Closed-form bounds for a C₂₄H₁₈ hydrocarbon with four hexagons in the Hubbard model

The molecule is C₂₄H₁₈, with the SMILES C(=Cc1c(-c2ccccc2)ccc2ccccc12)c1ccccc1. Its 24 carbons, numbered in that order, have one π orbital each, and the 27 bonds are 1–2–…–10, 11–12–…–18, 19–20–21–22–23–24, 1–19, 3–18, 4–11, 5–10, 13–18 and 19–24. The Hamiltonian is H = −t Σ hᵢⱼ + U Σ nᵢ↑nᵢ↓, where hᵢⱼ = Σσ (c†ᵢσ cⱼσ + h.c.) hops along a bond. Here t = 1 and U = 6, so energies are in units of t.

We bracket E₀, the lowest energy of this finite lattice model with 24 π electrons, from the bond graph and its spectrum. Working figures are rounded, while bounds come from interval arithmetic.

Bounds are rounded outwards (lower ones down, upper ones up), and working figures to the nearest. Gaps and percentages come from the printed bounds.

The graph is bipartite, with the 12 atoms 1, 3, 5, 7, 9, 11, 13, 15, 17, 20, 22 and 24 on one sublattice and 12 on the other, so by Lieb's theorem the ground state has spin 0. Its adjacency matrix A has no zero eigenvalues, and the eigenvalues are ±x, where y = x² solves y¹² − 27y¹¹ + 315y¹⁰ − … + 144 = 0. So x = 2.45215, 2.13939, 2.10411, 1.73205, 1.51912, 1.30797, 1.19826, 1 (twice), 0.85270, 0.80956 and 0.38188. Dropping the repulsion gives E₀ ≥ −2Σx ≥ −32.995.

At half filling the repulsion equals 3Σ(nᵢ − 1)². Shared equally among each atom's bonds, it leaves 27 dimers, whose lowest states are singlets at w/2 − √(w²/4 + 4), with w the mean of 6/degree over the two ends.

degrees | bonds | w | energy ≥
2 and 2 | 13 | 3 | −1.0000
2 and 3 | 10 | 5/2 | −1.1085
3 and 3 | 4 | 2 | −1.2361

These add up to −29.0294. Give each atom all of its repulsion and half of each hop. Its d neighbours act as one orbital with hopping √d/2, so that star's lowest energy is 1.5 − √(2.25 + d). With 18 of degree 2 and six of degree 3, E₀ ≥ −18×0.5616 − 6×0.7913 = −14.8566.

Langer and Mattis's bound splits H − 36 by spin, into two copies of Tσ + 1.5Σsᵢ(nᵢσ − ½), where Tσ is one spin's hopping and sᵢ = 2nᵢ,−σ − 1 = ±1 is conserved. With s the diagonal matrix of those signs, each is at least −½tr√(A² + 2.25 − 1.5(As + sA)). Changing sign on one sublattice reverses only the last term, so by concavity it can be dropped:
E₀ ≥ 36 − tr√(A² + 2.25) ≈ 36 − 2(2.87455 + 2.61285 + 2.58404 + 2.29129 + 2.13488 + 1.99017 + 1.91985 + 2×1.80278 + 1.72543 + 1.70452 + 1.54785) = −13.98198, and the certified bound is E₀ ≥ −13.982.

For upper bounds, let the two spins fill the negative levels of −A with opposite staggered potentials ±Δ. At Δ = 2.6, with ω = √(x² + Δ²), each eigenvalue ±x contributes −x²/ω to the hopping energy and Δ/ω to the total staggered moment.

x | eigenvalues | ω | x²/ω | Δ/ω
2.45215 | 2 | 3.5739 | 1.6825 | 0.7275
2.13939 | 2 | 3.3670 | 1.3594 | 0.7722
2.10411 | 2 | 3.3447 | 1.3237 | 0.7773
1.73205 | 2 | 3.1241 | 0.9603 | 0.8322
1.51912 | 2 | 3.0113 | 0.7664 | 0.8634
1.30797 | 2 | 2.9105 | 0.5878 | 0.8933
1.19826 | 2 | 2.8628 | 0.5015 | 0.9082
1.00000 | 4 | 2.7857 | 0.3590 | 0.9333
0.85270 | 2 | 2.7363 | 0.2657 | 0.9502
0.80956 | 2 | 2.7231 | 0.2407 | 0.9548
0.38188 | 2 | 2.6279 | 0.0555 | 0.9894

The hopping energy is −16.9230, and the moment per atom is m = 0.87793. Each atom's double occupancy is (1 − mᵢ²)/4, and uneven moments only lower the total, so this spin-density wave's repulsion is at most 36(1 − m²) ≈ 8.2526, and E₀ ≤ −8.670. A self-consistent unrestricted determinant reaches −8.685, with |n↑ − n↓| = 0.89 (1, 2, 6, 7, 8, 9, 10, 11, 12, 14, 15, 16, 17, 20, 21, 22, 23, 24), 0.85 (3, 4) and 0.84 (5, 13, 18, 19) on the atoms in brackets.

A product of singlets puts the six-electron ground state on the hexagons {3, 4, 11, 12, 13, 18}, {5, 6, 7, 8, 9, 10} and {19, 20, 21, 22, 23, 24} (at most −2.6485 each) and the two-electron one on 1–2, 14–15 and 16–17 (3 − √13 = −0.6056 each). The other six bonds average to zero, so E₀ ≤ −9.762.

With the product of singlets, −13.982 ≤ E₀ ≤ −9.762, a gap of 43% of that state's binding energy from separate atoms. Redoing the closed-form constructions at other U, with Δ retuned (to 0, the free determinant, for U ≤ 2), gives:

U | E₀ ≥ | ≤ spin-density wave | ≤ product of singlets | gap to the best of these
0.5 | −30.169 | −29.994 | −27.122 | 0.58%
1 | −27.674 | −26.994 | −24.487 | 2.5%
2 | −23.537 | −20.994 | −19.936 | 12%
4 | −17.730 | −12.482 | −13.491 | 31%
8 | −11.430 | −6.606 | −7.560 | 51%
16 | −6.410 | −3.356 | −3.919 | 64%